The order of the low levels of H₇⁵⁺ (centred hexagon, R = 1.25 bohr)

Two electrons move in the continuum around fixed nuclei: H(2), H(3), H(4), H(5), H(6) and H(7) go round a regular hexagon, at a distance R from H(1) at its centre, where R = 1.25. In atomic units Ĥ = h₁ + h₂ + 1/r₁₂, with h = −∇²/2 − 1/r_H(1) − 1/r_H(2) − 1/r_H(3) − 1/r_H(4) − 1/r_H(5) − 1/r_H(6) − 1/r_H(7). Energies omit the nuclear repulsion, 12·1/1.25 + 6·1/2.165 + 3·1/2.5 ≈ 13.571. The point group is D6h, with H(1) at (0, 0, 0) and H(2) at (1.25, 0, 0) and the others placed by symmetry. Levels are numbered 1¹A₁g, 2¹A₁g, … in each sector. How much of their order can be proved?

Bounds are rounded outwards (lower ones down, upper ones up). Gaps come from the printed numbers.

The states of h below −1.16 are counted by the eigenvalues above 1 of its Birman–Schwinger kernel. Expanding that in 1428 Sturmians, with a bound on the rest, shows that eigenvalue number 29 is at most 0.985, so there are only 28: 5×a₁g + 4×e₁u + 3×a₂u + 2×e₂g + 2×e₁g + b₁u + b₂u + e₂u. Gaussian orbitals |i⟩ approximate those, and b₁u + b₂u + 2×a₁g + e₂g + e₁g + e₁u more allow for correlation. Bounds on their residuals prove h ≥ Σ eᵢ|i⟩⟨i| − 1.16(1 − P), where P projects on all 38. These are the main ones used below, with their radius about the centre of charge, their mean inverse distance from each kind of centre (which shows where they sit) and their e:

orbital | √⟨r²⟩ | ⟨1/r_H(1)⟩ | ⟨1/r_H(2)⟩ | e
1a₁g | 1.04 | 1.41 | 0.81 | −5.064
1e₁u | 1.43 | 0.84 | 0.79 | −3.901
1a₂u | 1.57 | 0.80 | 0.60 | −3.040
2a₁g | 1.82 | 1.04 | 0.64 | −2.832
1e₂g | 1.8 | 0.66 | 0.71 | −2.782
1e₁g | 2.1 | 0.56 | 0.52 | −2.185
3a₁g | 2.2 | 0.55 | 0.49 | −2.149
2e₁u | 2.7 | 0.50 | 0.45 | −1.961
1b₁u | 2.2 | 0.53 | 0.60 | −1.844

Without repulsion a configuration has its bare energy, the sum of its e. A state with an electron outside P is only known to lie above −5.064 − 1.16 = −6.224, a ceiling on every bound from these orbitals. Bazley's projection restores part of the repulsion: by Cauchy–Schwarz, 1/r₁₂ is at least the operator that is (Q r₁₂ Q)⁻¹ on a set Q of configurations and 0 elsewhere, so that replacement lowers every level. Here Q holds all 1444 products, and the true Ĥ in the same space gives upper bounds (29 s). Each gap is relative to the level's distance below the one-electron ion at −5.063.

level | leading configuration (uncertified) | its bare energy | lower | upper | gap
1¹A₁g | (1a₁g)² 97% | −5.064 − 5.064 = −10.128 | −9.283 | −9.244 | 0.93%
1³E₁u | 1a₁g 1e₁u 99% | −5.064 − 3.901 = −8.965 | −8.388 | −8.378 | 0.30%
1¹E₁u | 1a₁g 1e₁u 97% | −5.064 − 3.901 = −8.965 | −8.148 | −8.102 | 1.5%
1³A₂u | 1a₁g 1a₂u 98% | −5.064 − 3.040 = −8.104 | −7.534 | −7.511 | 0.94%
1¹A₂u | 1a₁g 1a₂u 96% | −5.064 − 3.040 = −8.104 | −7.430 | −7.373 | 2.5%
1¹E₂g | 1a₁g 1e₂g 56% | −5.064 − 2.782 = −7.846 | −7.369 | −7.361 | 0.35%
1³A₁g | 1a₁g 2a₁g 98% | −5.064 − 2.832 = −7.896 | −7.346 | −7.332 | 0.62%
1³E₂g | 1a₁g 1e₂g 98% | −5.064 − 2.782 = −7.846 | −7.287 | −7.270 | 0.77%
2¹A₁g | 1a₁g 2a₁g 69% | −5.064 − 2.832 = −7.896 | −7.246 | −7.194 | 2.4%
1³A₂g | (1e₁u)² 99% | −3.901 − 3.901 = −7.802 | −7.233 | −7.222 | 0.51%
3¹A₁g | (1e₁u)² 68% | −3.901 − 3.901 = −7.802 | −7.054 | −7.011 | 2.2%
2¹E₂g | (1e₁u)² 54% | −3.901 − 3.901 = −7.802 | −7.034 | −6.975 | 3.1%
1¹E₁g | 1a₁g 1e₁g 90% | −5.064 − 2.185 = −7.249 | −6.771 | −6.753 | 1.1%
1³E₁g | 1a₁g 1e₁g 97% | −5.064 − 2.185 = −7.249 | −6.769 | −6.751 | 1.1%
2³A₁g | 1a₁g 3a₁g 97% | −5.064 − 2.149 = −7.213 | −6.745 | −6.727 | 1.1%
4¹A₁g | 1a₁g 3a₁g 90% | −5.064 − 2.149 = −7.213 | −6.724 | −6.695 | 1.8%
2³E₁u | 1a₁g 2e₁u 97% | −5.064 − 1.961 = −7.025 | −6.622 | −6.611 | 0.71%
2¹E₁u | 1a₁g 2e₁u 91% | −5.064 − 1.961 = −7.025 | −6.600 | −6.580 | 1.3%
1³B₁u | 1a₁g 1b₁u 86% | −5.064 − 1.844 = −6.908 | −6.467 | −6.438 | 2.1%
1¹B₁u | 1a₁g 1b₁u 90% | −5.064 − 1.844 = −6.908 | −6.466 | −6.436 | 2.2%

The same calculation puts every other level at −6.423 or above, so exactly 6·1 + 5·2 + 5·3 + 4·6 = 55 states lie lower, counting each level's spin and spatial degeneracy. The proved order is 1¹A₁g < 1³E₁u < 1¹E₁u < 1³A₂u < 1¹A₂u < 1¹E₂g < 1³A₁g < 1³E₂g < {2¹A₁g, 1³A₂g} < {3¹A₁g, 2¹E₂g} < {1¹E₁g, 1³E₁g} < 2³A₁g < 4¹A₁g < 2³E₁u < 2¹E₁u < {1³B₁u, 1¹B₁u}, with overlapping enclosures in braces. Repulsion puts 1³E₂g below 2¹A₁g, although 1a₁g 1e₂g starts 0.050 above 1a₁g 2a₁g.

Separate Temple–Lehmann bounds with correlated Gaussians narrow 1¹A₁g to [−9.24882668, −9.24881671], 1³E₁u to [−8.3790609, −8.3790242], 1¹E₁u to [−8.1082535, −8.1081843], 2¹A₁g to [−7.2039, −7.2019], 3¹A₁g to [−7.0200, −7.0175] and 4¹A₁g to [−6.7078, −6.7005]. That sharpens the order to 1¹A₁g < 1³E₁u < 1¹E₁u < 1³A₂u < 1¹A₂u < 1¹E₂g < 1³A₁g < 1³E₂g < 1³A₂g < 2¹A₁g < {2¹E₂g, 3¹A₁g} < {1¹E₁g, 1³E₁g} < 2³A₁g < 4¹A₁g < 2³E₁u < 2¹E₁u < {1³B₁u, 1¹B₁u}.

Where one configuration makes up at least half of both a triplet and a singlet of the same symmetry, the best of these enclosures test Hund's rule. The means are those of the pure configuration in each spin:

configuration | levels | ⟨r₁₂⟩ | ⟨1/r₁₂⟩ | singlet − triplet | lower level
1a₁g 1e₁u | 1³E₁u, 1¹E₁u | 1.89, 1.38 | 0.603, 0.933 | [0.2707707, 0.2708766] | triplet
1a₁g 1a₂u | 1³A₂u, 1¹A₂u | 1.89, 1.62 | 0.612, 0.790 | [0.081, 0.161] | triplet
1a₁g 2a₁g | 1³A₁g, 2¹A₁g | 1.98, 1.86 | 0.586, 0.820 | [0.1281, 0.1441] | triplet
1a₁g 1e₂g | 1³E₂g, 1¹E₂g | 1.94, 1.88 | 0.593, 0.695 | [−0.099, −0.074] | singlet
1a₁g 1e₁g | 1³E₁g, 1¹E₁g | 2.22, 2.19 | 0.522, 0.562 | [−0.020, 0.016] | undecided
1a₁g 3a₁g | 2³A₁g, 4¹A₁g | 2.29, 2.27 | 0.503, 0.538 | [0.0192, 0.0445] | triplet
1a₁g 2e₁u | 2³E₁u, 2¹E₁u | 2.76, 2.73 | 0.433, 0.491 | [0.011, 0.042] | triplet
1a₁g 1b₁u | 1³B₁u, 1¹B₁u | 2.30, 2.29 | 0.511, 0.545 | [−0.028, 0.031] | undecided